Ground-state bootstrap of an anharmonic well in a magnetic field

A spinless particle of unit mass and charge moves in ℝ², with ħ = 1, in a uniform field B = 2 across the plane. H = ½(p − A)² + V, with A = ½B(−y, x) and
  V = 0.5(x² + y²) − 0.1(x² + y²)² + 0.5x²y² + 0.25(x² + y²)³ + 0.25x².
Bound the ground energy E₀ on both sides.

Bounds, including those on V and trial energies, are rounded outwards (lower ones down, upper ones up). Widths, growth factors and percentages come from the printed numbers, and keep two significant digits.

Expanded,
  H = 0.5p_x² + 0.5p_y² − xp_y + yp_x + 0.25x⁶ + 0.75x⁴y² + 0.75x²y⁴ + 0.25y⁶ − 0.1x⁴ + 0.3x²y² − 0.1y⁴ + 1.25x² + y².
Means are averaged over the symmetries (x, y) → (−x, −y); y → −y with complex conjugation. The equations of motion are
  i[H, x] = p_x + y
  i[H, y] = p_y − x
  i[H, p_x] = p_y − 1.5x⁵ − 3x³y² − 1.5xy⁴ + 0.4x³ − 0.6xy² − 2.5x
  i[H, p_y] = −p_x − 1.5x⁴y − 3x²y³ − 1.5y⁵ − 0.6x²y + 0.4y³ − 2y
and stationarity gives
  O = xy: ⟨xp_y⟩ + ⟨yp_x⟩ − ⟨x²⟩ + ⟨y²⟩ = 0
  O = xp_x: ⟨p_x²⟩ + ⟨xp_y⟩ + ⟨yp_x⟩ − 1.5⟨x⁶⟩ − 3⟨x⁴y²⟩ − 1.5⟨x²y⁴⟩ + 0.4⟨x⁴⟩ − 0.6⟨x²y²⟩ − 2.5⟨x²⟩ = 0
  O = yp_y: ⟨p_y²⟩ − ⟨xp_y⟩ − ⟨yp_x⟩ − 1.5⟨x⁴y²⟩ − 3⟨x²y⁴⟩ − 1.5⟨y⁶⟩ − 0.6⟨x²y²⟩ + 0.4⟨y⁴⟩ − 2⟨y²⟩ = 0
No operator lowers the ground energy, so ⟨O†[H, O]⟩ ≥ 0:
  O = x − iy: −⟨xp_y⟩ + ⟨yp_x⟩ + ⟨x²⟩ + ⟨y²⟩ + 1 ≥ 0
  O = p_x + ip_y: −⟨p_x²⟩ − ⟨p_y²⟩ + 1.5⟨x⁵p_y⟩ − 1.5⟨x⁴yp_x⟩ + 3⟨x³y²p_y⟩ − 3⟨x²y³p_x⟩ + 1.5⟨xy⁴p_y⟩ − 1.5⟨y⁵p_x⟩ − 0.4⟨x³p_y⟩ − 0.6⟨x²yp_x⟩ + 0.6⟨xy²p_y⟩ + 0.4⟨y³p_x⟩ + 2.5⟨xp_y⟩ − 2⟨yp_x⟩ + 4.5⟨x⁴⟩ + 9⟨x²y²⟩ + 4.5⟨y⁴⟩ − 0.3⟨x²⟩ − 0.3⟨y²⟩ + 2.25 ≥ 0
  O = p_x − ip_y: ⟨p_x²⟩ + ⟨p_y²⟩ − 1.5⟨x⁵p_y⟩ + 1.5⟨x⁴yp_x⟩ − 3⟨x³y²p_y⟩ + 3⟨x²y³p_x⟩ − 1.5⟨xy⁴p_y⟩ + 1.5⟨y⁵p_x⟩ + 0.4⟨x³p_y⟩ + 0.6⟨x²yp_x⟩ − 0.6⟨xy²p_y⟩ − 0.4⟨y³p_x⟩ − 2.5⟨xp_y⟩ + 2⟨yp_x⟩ + 4.5⟨x⁴⟩ + 9⟨x²y²⟩ + 4.5⟨y⁴⟩ − 0.3⟨x²⟩ − 0.3⟨y²⟩ + 2.25 ≥ 0
  O = p_x − ix: −⟨p_x²⟩ + ⟨xp_y⟩ − ⟨yp_x⟩ − 1.5⟨x⁶⟩ − 3⟨x⁴y²⟩ − 1.5⟨x²y⁴⟩ + 4.15⟨x⁴⟩ + 3.9⟨x²y²⟩ + 0.75⟨y⁴⟩ − 3.1⟨x²⟩ + 0.3⟨y²⟩ + 1.75 ≥ 0
  O = p_y − iy: −⟨p_y²⟩ + ⟨xp_y⟩ − ⟨yp_x⟩ − 1.5⟨x⁴y²⟩ − 3⟨x²y⁴⟩ − 1.5⟨y⁶⟩ + 0.75⟨x⁴⟩ + 3.9⟨x²y²⟩ + 4.15⟨y⁴⟩ + 0.3⟨x²⟩ − 2.6⟨y²⟩ + 1.5 ≥ 0
Products of x and p are Weyl-ordered.

The lowest Landau level and V ≥ −0.001, which a sum of squares proves, give E₀ ≥ 0.999. With mixed moments, H equals 1.656 + v†Gv, where the positive pivots of G's Gaussian elimination show that it is a sum of squares:
  v = (p_y, ip_x, iy³, ix²y, x³, iy, x), G = [0.5, −0.262, −0.133, −0.345, 0, −0.742, −0.5; −0.262, 0.5, 0, 0, 0.073, 0.5, 0.914; −0.133, 0, 0.25, 0.375, −0.014, −0.05, 0.008; −0.345, 0, 0.375, 0.75, −0.036, 0.15, 0.02; 0, 0.073, −0.014, −0.036, 0.25, 0.022, −0.05; −0.742, 0.5, −0.05, 0.15, 0.022, 1.399, 0.942; −0.5, 0.914, 0.008, 0.02, −0.05, 0.942, 1.814], pivots ≈ 0.50, 0.36, 0.20, 0.11, 0.24, 0.0034, 0.0024
So E₀ ≥ 1.656.

By themselves, squares O†O with O above weight 3 add nothing, since their leading terms can't cancel. They count in the rows that impose both ⟨O†O⟩ ≥ 0 and ⟨O†[H, O]⟩ ≥ 0. The weights are 1 for x and y and 3 for each momentum. The table has the least and greatest ⟨H⟩ that the constraints allow, for all O up to a weight, from exactly checked semidefinite duals. The width between them is relative to E₀ − min V ≈ 1.71.

constraints | free moments | lower | upper | width | seconds
squares only | 17 | 1.665 | none | — | 0.02
both, weight 3 | 17 | 1.665 | 1.94 | 0.16 | 0.06
both, weight 4 | 30 | 1.699 | 1.729 | 0.018 | 0.1
both, weight 5 | 46 | 1.70917 | 1.71035 | 6.9×10⁻⁴ | 0.3
both, weight 6 | 63 | 1.709473 | 1.709500 | 1.6×10⁻⁵ | 1
both, weight 7 | 87 | 1.70948329 | 1.70948332 | 1.8×10⁻⁸ | 3

A trial state with 46 oscillator states a mode gives E₀ ≤ 1.70948330. With constraints left out at weight 5, each bound's distance from the opposite end of the best interval, [1.70948329, 1.70948330], grows by the factor in brackets:

restriction | lower | upper
momenta appear in no product | 1.7004 (×29) | 1.91 (×230)
no O above weight 3 mixes variables | 1.6995 (×32) | 1.754 (×51)
⟨O†[H, O]⟩ ≥ 0 only to weight 4, stationarity kept | 1.70917 (×1.0) | 1.7174 (×9.1)
⟨O†O⟩ only to weight 4 | 1.7012 (×26) | 1.726 (×19)

With ⟨H⟩ at most the trial state's energy, the constraints bound other means, beside uncertified values.

mean of | certified at weight 5 | an optimum with squares only
L = xp_y − yp_x | [0.00071, 0.00125] | 0.0012
x² + y² | [0.5054, 0.5067] | 0.52
x² − y² | [−0.01943, −0.01843] | −0.020
(x² + y²)² | [0.4766, 0.4777] | 0.54

The trial states (x + iy)ᵐ exp(−(x² + y²)/4v) have energies
  m = 0: 0.25/v + 2.25v − 0.3v² + 12v³ ≤ 1.731 at v = 0.24
  m = 1: 0.5/v − 1 + 4.5v − 0.9v² + 48v³ ≤ 2.731 at v = 0.22
At B = 0, weight 5 and a trial state put the ground energy in [1.44333, 1.44401], so the diamagnetic shift is in [0.265473, 0.266154]. Keeping the zero-field state adds B²⟨x² + y²⟩/8 ≈ 0.2800, which is 5.2% above the shift's upper bound. In other fields, at weight 5:

B | E₀ | ⟨xp_y − yp_x⟩
1 | [1.5124, 1.5141] | [0.00007, 0.0012]
3 | [2.00744, 2.00817] | [0.0011, 0.0022]
4 | [2.37690, 2.37732] | [0.0017, 0.0025]